Heat-bath dynamics of the Blume–Emery–Griffiths chain

Each site of an infinite chain has a spin +, 0 or −. A configuration's weight has a factor 2 for each bond ++ or −− and 1/4 for each bond +− or −+. At rate 1 each site is redrawn given all the others. Bound the generator's gap Δ in equilibrium.

All bounds are rounded outwards (lower ones down, upper ones up). The percentage width comes from the printed bounds, as does the percentage after “at least”, which is rounded down.

Minus the generator is H = Σhᵢ, with projectors hᵢ = 1 − (conditional average over site i). In each context, with a dot for that site, the odds of +:0:− are
64:16:1 in +·+
8:4:1 in +·0 0·+
1:2:1 in +·− −·+
1:1:1 in 0·0
1:4:8 in 0·− −·0
1:16:64 in −·−

Path coupling gives Δ ≥ κ if a one-site difference between two copies always heals faster, by κ, than it spreads. The difference heals at rate 1, and spreads at the total variation by which it shifts a neighbour's law. When the site beyond is +, 0, −, that is:
difference | either side | worst total
+/0 | 184/1053, 11/39, 19/52 | 19/26
+/− | 175/324, 7/13, 175/324 | 175/162
0/− | 19/52, 11/39, 184/1053 | 19/26
So κ = 1 − 175/162 = −13/162, which fails.

H² is H plus anticommutators, and only nearby ones can be negative. They obey {hᵢ,hⱼ} ≥ −c(hᵢ + hⱼ), with c the largest canonical correlation below 1 between the two sites, given the rest. The leading cases, one for each nonzero value:
context | joint weights | c²
+··+ | [[64,16,1], [16,8,2], [1,2,1]] | 0.107
+··0 | [[64,32,8], [16,16,16], [1,4,8]] | 0.208
+··− | [[64,128,64], [16,64,128], [1,16,64]] | 0.198
0··0 | [[8,4,1], [4,4,4], [1,4,8]] | (1521x − 1)(169x − 49) = 0, x = 49/169
So c ≤ 7/13: H² ≥ (1 − 2c)H has coefficient −1/13 and fails.

The transfer matrix on +, 0, − is [[8,4,1], [4,4,4], [1,4,8]]/4. From (4x − 7)(4x² − 13x + 1) = 0 its top eigenvalue is (13 + 3√17)/8, with eigenvector (1, 0.9212, 1). Unrounded, these give P(++) = 0.221, P(+0) = 0.102, P(+−) = 0.028, P(0+) = 0.102, P(00) = 0.094, P(0−) = 0.102, P(−+) = 0.028, P(−0) = 0.102, P(−−) = 0.221.

Upper bounds. A test function Σₓe^(ikx)uₓ gives Δ ≤ f/S, its Dirichlet form over its variance, per site. Below, [w] is 1 where the string w occurs and 0 elsewhere. For u = spin at k = 0, f sums probability × rate × |change|² over one direction of each move that contributes: +(0→+)+ 0.034909 × 64/81 × 1; +(0→+)0 0.032157 × 8/13 × 1; +(0→+)− 0.034909 × 1/4 × 1; +(−→+)+ 0.0021818 × 64/81 × 4; +(−→+)0 0.0080393 × 8/13 × 4; +(−→+)− 0.017455 × 1/4 × 4; +(−→0)+ 0.0021818 × 16/81 × 1; +(−→0)0 0.0080393 × 4/13 × 1; +(−→0)− 0.017455 × 1/2 × 1; 0(0→+)+ 0.032157 × 8/13 × 1; 0(0→+)0 0.029622 × 1/3 × 1; 0(0→+)− 0.032157 × 1/13 × 1; 0(−→+)+ 0.0080393 × 8/13 × 4; 0(−→+)0 0.029622 × 1/3 × 4; 0(−→+)− 0.064314 × 1/13 × 4; 0(−→0)+ 0.0080393 × 4/13 × 1; 0(−→0)0 0.029622 × 1/3 × 1; 0(−→0)− 0.064314 × 4/13 × 1; −(0→+)+ 0.034909 × 1/4 × 1; −(0→+)0 0.032157 × 1/13 × 1; −(0→+)− 0.034909 × 1/81 × 1; −(−→+)+ 0.017455 × 1/4 × 4; −(−→+)0 0.064314 × 1/13 × 4; −(−→+)− 0.13964 × 1/81 × 4; −(−→0)+ 0.017455 × 1/2 × 1; −(−→0)0 0.064314 × 4/13 × 1; −(−→0)− 0.13964 × 16/81 × 1. S is the Fourier sum of the covariances at all distances, and both come from unrounded values. The best few distinct bounds from each length of string, with k the best multiple of π/2 or π/3 for each u:
u | mean | covariance at distance 0, 1, … | k | S | f | Δ ≤
spin | 0 | 0.702, 0.387, 0.214 | 0 | 2.4313 | 0.36709 | 0.151
[+] | 0.351 | 0.228, 0.0982, 0.0535 | 0 | 0.6628 | 0.1417 | 0.214
[0] | 0.298 | 0.209, 0.00520, 0.000129 | 0 | 0.2198 | 0.1997 | 0.909
[+] − [0] | 0.0532 | 0.646, 0.109, 0.0537 | 0 | 1.1024 | 0.54117 | 0.491
[++] | 0.221 | 0.172, 0.0906, 0.0390 | 0 | 0.527 | 0.193 | 0.367
[+0] | 0.102 | 0.0916, −0.0104, −0.000259 | 0 | 0.07025 | 0.08006 | 1.14
[+++] | 0.140 | 0.120, 0.0686, 0.0360 | 0 | 0.398 | 0.211 | 0.531
[++0] | 0.0643 | 0.0602, −0.00414, −0.00414 | 0 | 0.0434 | 0.0519 | 1.20
Optimizing u on 2, 3, 4, 5 sites (6, 18, 54, 162 parameters, 0.1 s) gives Δ ≤ 0.1504, 0.1483, 0.1481, 0.1481 at k = 0.

Lower bounds. Let εₘ be the least nonzero level of m consecutive terms with the worst fixed boundary. Terms more than 1 apart commute, so their products are ≥ 0, and ‖h‖ ≤ 1. Squaring the block and adding its translates, as Knabe did, then gives Δ ≥ (mεₘ − 1)/(m − 1). Gosset and Mozgunov's weights j(m + 1 − j) on the terms give (35/32)(ε₅ − 1/7) at m = 5. A semidefinite program also finds a γ for which H² − γH splits into positive m-term pieces and positive distant products, so Δ ≥ γ.
m | largest matrix | εₘ ≥ | that boundary | Knabe | Gosset–Mozgunov | unknowns in the program | γ | seconds
2 | 9 | 6/13 | 0…0 | none | none | 27 | 0.0665 | 0.03
3 | 27 | 0.3178 | 0…0 | none | 0.0247 | 324 | 0.130 | 0.1
4 | 81 | 0.2579 | 0…0 | 0.0105 | 0.0689 | 3159 | 0.1441 | 7
5 | 243 | 0.2262 | 0…0 | 0.0327 | 0.0911 | – | not run | 0.2

So 0.1441 ≤ Δ ≤ 0.1481, a width of 2.7% of the upper bound. The level ε₅ exceeds Δ by at least 52%.